40 electrons in a three-dimensional parabolic dot

N = 40 electrons have H = Σ½(pᵢ² + rᵢ²) + ΣV(rᵢⱼ) on ℝ³, in oscillator units, with V = 4/r for each of 780 pair distances r. This is Hooke's atom with ω = 1/16 in atomic units. E is the ground-state energy.

Bounds are rounded outwards (lower ones down, upper ones up), and the constants in the tangent and Onsager bounds in the safe direction. Gaps come from the printed numbers.

Filling shells gives 2 × 1.5 + 6 × 2.5 + 12 × 3.5 + 20 × 4.5 = 150 for V = 0, of which 148.5 is internal. Keeping fractions x of the internal kinetic energy and y of the trap leaves 148.5√(xy).

Tangent: convexity in r² gives 1/r ≥ 3/(2 × 5.55) − r²/(2 × 5.55³). Over 780 pairs that uses 40 × 4/5.55³ ≤ 0.93593 of the trap, so E ≥ 1.5 + 148.5√0.06407 + 4680/5.55, at least 882.33.

Pairs: give them 0.9 of the kinetic energy and 0.99 of the trap, as 1.8p²/40 + 0.99r²/80 + 4/r each. Its levels are certified to be at least 1.1426 if even and 1.1457 if odd, and the Young diagram [2²⁰] allows the most even pairs, (780 − 360)/2 = 210. So E ≥ 1.5 + 148.5√(0.1 × 0.01) + 210 × 1.1426 + 570 × 1.1457 ≥ 899.19. Giving them everything, as Hall and Post do, yields 899.50, which is better.

Onsager: centre a countercharge 40 on the centre of mass, ρ = 0, filling a ball of radius 5.5. Its potential is at least 60(1 − ρ²/90.75)/5.5, and its self-energy is 960/5.5. Spreading each electron in a ball of radius 5.5/∛40 costs at most 0.9∛40/5.5. As field energy is positive, ΣV + 0.961683 × ½Σρᵢ² ≥ 4 × (261.8181 − 22.3852) up to rounding, so E ≥ 1.5 + 148.5√0.038317 + 957.7316, at least 988.30.

From above, take the closed-shell determinant at internal frequency Ω. By relative quanta q, with 1/r in units of √(Ω/2π):
q | pairs | ⟨1/r⟩ | product
0 | 55 | 2 | 110.000
1 | 1035/4 | 4/3 | 345.000
2 | 375/4 | 7/6 | 109.375
3 | 465/2 | 1 | 232.500
4 | 105/2 | 11/12 | 48.125
5 | 315/4 | 5/6 | 65.625
6 | 35/4 | 25/32 | 6.836
The sum is 917.461, so the energy is 1.5 + 74.25(Ω + 1/Ω) + 1464.056√Ω, and Ω = 0.21 gives E ≤ 1041.58.

Relative to the shift 1041.58 − 150, the gaps are 18% for the tangent, 16% for pairs and 6.0% for Onsager, so 988.30 ≤ E ≤ 1041.58.

For other N:
N | free | tangent point | tangent bound | radius | Onsager | Ω | upper
20 | 60 | 4.45 | 275.43 | 4.45 | 298.93 | 0.27 | 322.57
39 | 145.5 | 5.5 | 845.82 | 5.5 | 946.45 | 0.21 | 998.39
41 | 155.5 | 5.6 | 919.67 | 5.55 | 1031.23 | 0.21 | 1086.21
80 | 380 | 6.95 | 2811.41 | 6.9 | 3221.69 | 0.17 | 3342.92